Can H₈⁷⁺ as a twisted square prism hold together at any size?

Nuclei 1–4 (charge 1) are at height z = 0.5a, 0.7a from the z axis, at azimuths 45/4°, 405/4°, 765/4° and 1125/4°; nuclei 5–8 (charge 1) are at height z = −0.5a, 0.7a from the z axis, at azimuths −45/4°, 315/4°, 675/4° and 1035/4°. They are held fixed. An electron in ℝ³, at distances r₁, …, r₈ from them, has H = −½Δ − 1/r₁ − … − 1/r₈ in atomic units. Does its ground energy E(a), plus the nuclear repulsion, ever fall below hydrogen's −0.5? If the charges are multiplied by t, below which t* does some size fall under the scaled atom's −0.5t²?

Bounds are rounded outwards (lower ones down, upper ones up), with coefficients of −1/a² rounded up and sizes after "up to" rounded down. The gap comes from the printed bounds.

The point group D₄ makes all 8 sites equivalent. The repulsion is u/a with u = 8/0.990 + 4/1.04 + 4/1.27 + 4/1.4 + 4/1.53 + 4/1.70, which with exact distances is between 22.9 and 23.0. So H₈⁷⁺ can be bound only where B = a(−0.5 − E) exceeds u.

Large a. For any vector field F, ‖∇ψ + Fψ‖² ≥ 0 shows that E is above the least value of W = potential + ½div F − ½F². Take F radial, of size Z(1 − r²/(0.49a)²), within 0.49a of each nucleus Z, and zero elsewhere. There the other charges Z′, at distances xa, attract by at most Φ/a + Gr/a², with Φ = Σ Z′/x and G = Σ Z′/(x(x − 0.49)). So W ≥ −Z²/2 − Φ/a − Gr/a² + (Z²r²/2 − 2Zr)/(0.49a)². Minimizing over r leaves −Z²/2 − Φ/a − (2 + 0.2401G/Z)²/(0.4802a²). Outside, W is harmonic, and it jumps up on leaving a sphere, so it is no lower. With exact distances and Φ and G rounded up, E is above this:
site 1: Φ = 2/0.990 + 1/1.04 + 1/1.27 + 1/1.4 + 1/1.53 + 1/1.70 ≈ 5.73 and G = 2/(0.990×0.4999) + 1/(1.04×0.547) + 1/(1.27×0.777) + 1/(1.4×0.91) + 1/(1.53×1.04) + 1/(1.70×1.21) ≈ 8.72, giving −0.5 − 5.73/a − 34.9/a².

Small a. E rises with a (Lieb–Simon) from the united atom's −32, so B ≤ u up to a = 22.9/31.5 ≥ 0.72. Birman–Schwinger floors carry that on. They keep one shell of Sturmians a site, and overstate the attraction by giving all later shells the next one's strength, 1/2:
E(0.72) ≥ −11.5 covers a ≤ 22.9/11, so up to 2.
E(2) ≥ −10.2 covers a ≤ 22.9/9.7, so up to 2.3.
From 2.3 on, the large-a formula gives B ≤ 21.0 ≤ 22.9. So no size of this H₈⁷⁺ is bound. It takes 2 steps with one shell (20 ms) and one step with 2 shells (10 ms).

Charges times t, at size a/t, have t² times the energy and t³ times the repulsion, so t* = sup B/u. (Below it the cluster beats one atom and bare nuclei, though it may still break up in other ways.) The floors below use 14 shells, or where starred Neumann bracketing with a sphere around each nucleus. Between rows E rises, and a²E lies above its chord, being a minimum of functions linear in a. That gives a ceiling on B throughout the stretch from the row before. The last column, from Gaussians, is uncertified.
a | E ≥ | B ≤ | B ≤, throughout | B ≈
0.5 | −11.72 | 5.61 | 5.86 | 5.61
1 | −7.063 | 6.57 | 6.57 | 6.56
1.5 | −5.087 | 6.89 | 6.89 | 6.88
2 | −3.989 | 6.98 | 6.98 | 6.97
2.5 | −3.287 | 6.97 | 6.99 | 6.96
3 | −2.801 | 6.91 | 6.97 | 6.90
4 | −2.173 | 6.70 | 6.91 | 6.68
5 | −1.790 | 6.45 | 6.70 | 6.41
6 | −1.542 | 6.26 | 6.45 | 6.17
8 | −1.279 | 6.24 | 6.32 | 5.86
10 | −1.167 | 6.67 | 6.67 | 5.77
12 | −1.116 | 7.40 | 7.40 | 5.75
15 | −1.026* | 7.89 | 7.89 | 5.74
20 | −0.8718* | 7.44 | 7.91 | 5.73
Beyond 20, the large-a formula gives B ≤ 7.48. At a = 2 a Sturmian trial function has E ≤ −3.985, so B reaches 6.97. The ceiling 7.91 comes from 15 ≤ a ≤ 20, where B is really about 5.73, so most of the slack there is in the floors. So 6.97/23 ≤ t* ≤ 7.91/22.9, or t* is in [0.303, 0.346], a gap of 14% of the lower end.